Certifying the spin gap of a six-site cluster with eight bonds in the Hubbard model

The six sites have one orbital each, and the eight bonds are 1–2–3–4–5–6, 1–6, 2–5 and 3–6. The Hamiltonian is H = −t Σ hᵢⱼ + Σ εᵢnᵢ + U Σ nᵢ↑nᵢ↓, where hᵢⱼ = Σσ (c†ᵢσ cⱼσ + h.c.) hops along a bond. Here t = 1 and U = 6, so energies are in units of t. The site energy εᵢ is −1 on sites 2, 3, 5 and 6, and 0 elsewhere.

For six electrons in this finite lattice model, E(S) is the lowest energy with total spin S. Which spin lies lowest, and by how much?

Bounds are rounded outwards (lower ones down, upper ones up, after a tiny safety margin that can shift even round values). Gaps and percentages come from the rounded numbers.

The one-electron levels are −3.562, −1 (three times), 0.562 and 2, so six free electrons leave an open shell, with four in the three orbitals at −1.

S | multiplets | free electrons | E(S) ≤ (numerical eigenvector)
0 | 175 | −11.12 | −6.869
1 | 189 | −11.12 | −6.612
2 | 35 | −9.56 | −5.975
3 | 1 | −4.00 | −3.999

The trial states suggest Δ = E(1) − E(0) ≈ 0.257, but a positive lower bound on Δ needs a lower bound on E(1) above −6.869. We minimize ⟨H⟩ over moments for which ⟨A†B⟩ is a positive semidefinite matrix, and verify the dual solution in interval arithmetic. The sector enters as ⟨A†Z⟩ = 0 for Z = Σnᵢ − 6 and the total Sᶻ − S and S⁺, which annihilate a multiplet's top state. Moments are averaged over the eight permutations of the sites that preserve H. Rung 0 draws A and B from 1, cᵢσ, nᵢ, nᵢ↑nᵢ↓, cᵢ↑cᵢ↓ and the spins Sᵢ, and each later rung adds a family, all together with adjoints, spin-rotated images and i ↔ j.

rung | added | moments | seconds | E(0) ≥ | E(1) ≥ | Δ ≥ | Δ ≤
0 | – | 36 and 62 | 0.06 | −10.929 | −10.929 | −4.060 | 4.317
1 | nᵢ↓cᵢ↑ on the 6 sites | 48 and 86 | 0.07 | −7.603 | −7.236 | −0.367 | 0.991
2 | Sᶻᵢcⱼ↑ + S⁻ᵢcⱼ↓ on the 8 bonds | 86 and 167 | 0.1 | −6.965 | −6.784 | 0.085 | 0.353
3 | Sᶻᵢcₖ↑ + S⁻ᵢcₖ↓ on the 6 pairs i, k two bonds apart | 126 and 266 | 0.3 | −6.917 | −6.709 | 0.160 | 0.305
4 | c†ᵢσ cⱼσ′ and cᵢσ cⱼσ′ on the 8 bonds | 155 and 333 | 0.4 | −6.917 | −6.702 | 0.167 | 0.305
5 | nᵢcⱼ↑ on the 8 bonds | 207 and 444 | 0.7 | −6.913 | −6.691 | 0.178 | 0.301
6 | S⁺ᵢcⱼ↓ on the 8 bonds | 208 and 561 | 1.2 | −6.913 | −6.675 | 0.194 | 0.301
7 | Sᵢ×Sⱼ on the 8 bonds | 215 and 578 | 1.5 | −6.912 | −6.672 | 0.197 | 0.300
8 | the spin-½ parts of c†cc, one factor per site, on the 14 connected triples | 430 and 1147 | 20 | −6.878 | −6.638 | 0.231 | 0.266

Rung 2 is the first to prove Δ > 0, and the last bracket is 14% as wide as the expected gap. For the other spins, rung 1 without the condition on S⁺ gives E(S) ≥ −6.248 for all S ≥ 2. So the ground state is a singlet, and these bounds put every other spin at least 0.231 higher. Here the sectors are small enough for verified Cholesky factorizations of H − E. With the numerical eigenvectors they give −6.8696 ≤ E(0) ≤ −6.8695 and −6.6123 ≤ E(1) ≤ −6.6122, so 0.2572 ≤ Δ ≤ 0.2574. The differences of each rung's two lower bounds, 0.367, 0.181, 0.208, 0.215, 0.222, 0.238, 0.240 and 0.240 from rung 1 on, are only estimates. At rung 8, a rotation-invariant mixture with only ⟨S²⟩ ≥ 2 has 430 moments and gives E(1) ≥ −6.731, a loss of 0.093. Keeping Sᶻ = 1 but dropping the condition on S⁺ gives −6.638, with no loss at these digits.

Some uncertified moments at rung 8, beside the symmetry-averaged trial states', are:

moment | S = 0, optimum | S = 0, trial | S = 1, optimum | S = 1, trial
⟨Sᶻ₁⟩ | 0.000 | 0.000 | 0.123 | 0.117
⟨Sᶻ₂⟩ | 0.000 | 0.000 | 0.189 | 0.192
⟨h₁₂⟩ | 0.686 | 0.686 | 0.656 | 0.658
⟨h₂₃⟩ | 0.508 | 0.504 | 0.494 | 0.485
electrons per orbital at −3.562 | 1.761 | 1.759 | 1.740 | 1.737
electrons per orbital at −1.000 | 1.130 | 1.127 | 1.117 | 1.114
electrons per orbital at 0.562 | 0.606 | 0.615 | 0.642 | 0.658
electrons per orbital at 2.000 | 0.244 | 0.244 | 0.266 | 0.264

For other values of U the first rungs give these lower bounds on Δ.

U | E(0) ≤ | E(1) ≤ | difference | rung 1 | rung 2 | rung 3 | rung 4 | rung 5 | rung 6 | rung 7 | rung 8
−8 | −31.615 | −25.594 | 6.021 | 5.597 | 5.634 | 5.734 | 5.769 | 5.834 | 5.896 | 5.900 | 6.004
−2 | −15.636 | −14.419 | 1.217 | 1.092 | 1.097 | 1.150 | 1.157 | 1.174 | 1.194 | 1.195 | 1.215
1 | −9.947 | −9.937 | 0.010 | −0.072 | −0.035 | −0.007 | −0.002 | 0.001 | 0.005 | 0.005 | 0.009
2 | −8.993 | −8.940 | 0.053 | −0.203 | −0.051 | 0.008 | 0.017 | 0.024 | 0.033 | 0.033 | 0.050
4 | −7.679 | −7.487 | 0.192 | −0.367 | 0.025 | 0.098 | 0.105 | 0.117 | 0.133 | 0.135 | 0.174
8 | −6.331 | −6.070 | 0.261 | −0.321 | 0.096 | 0.179 | 0.189 | 0.196 | 0.212 | 0.215 | 0.239
16 | −5.293 | −5.110 | 0.183 | −0.162 | 0.071 | 0.145 | 0.155 | 0.157 | 0.167 | 0.169 | 0.175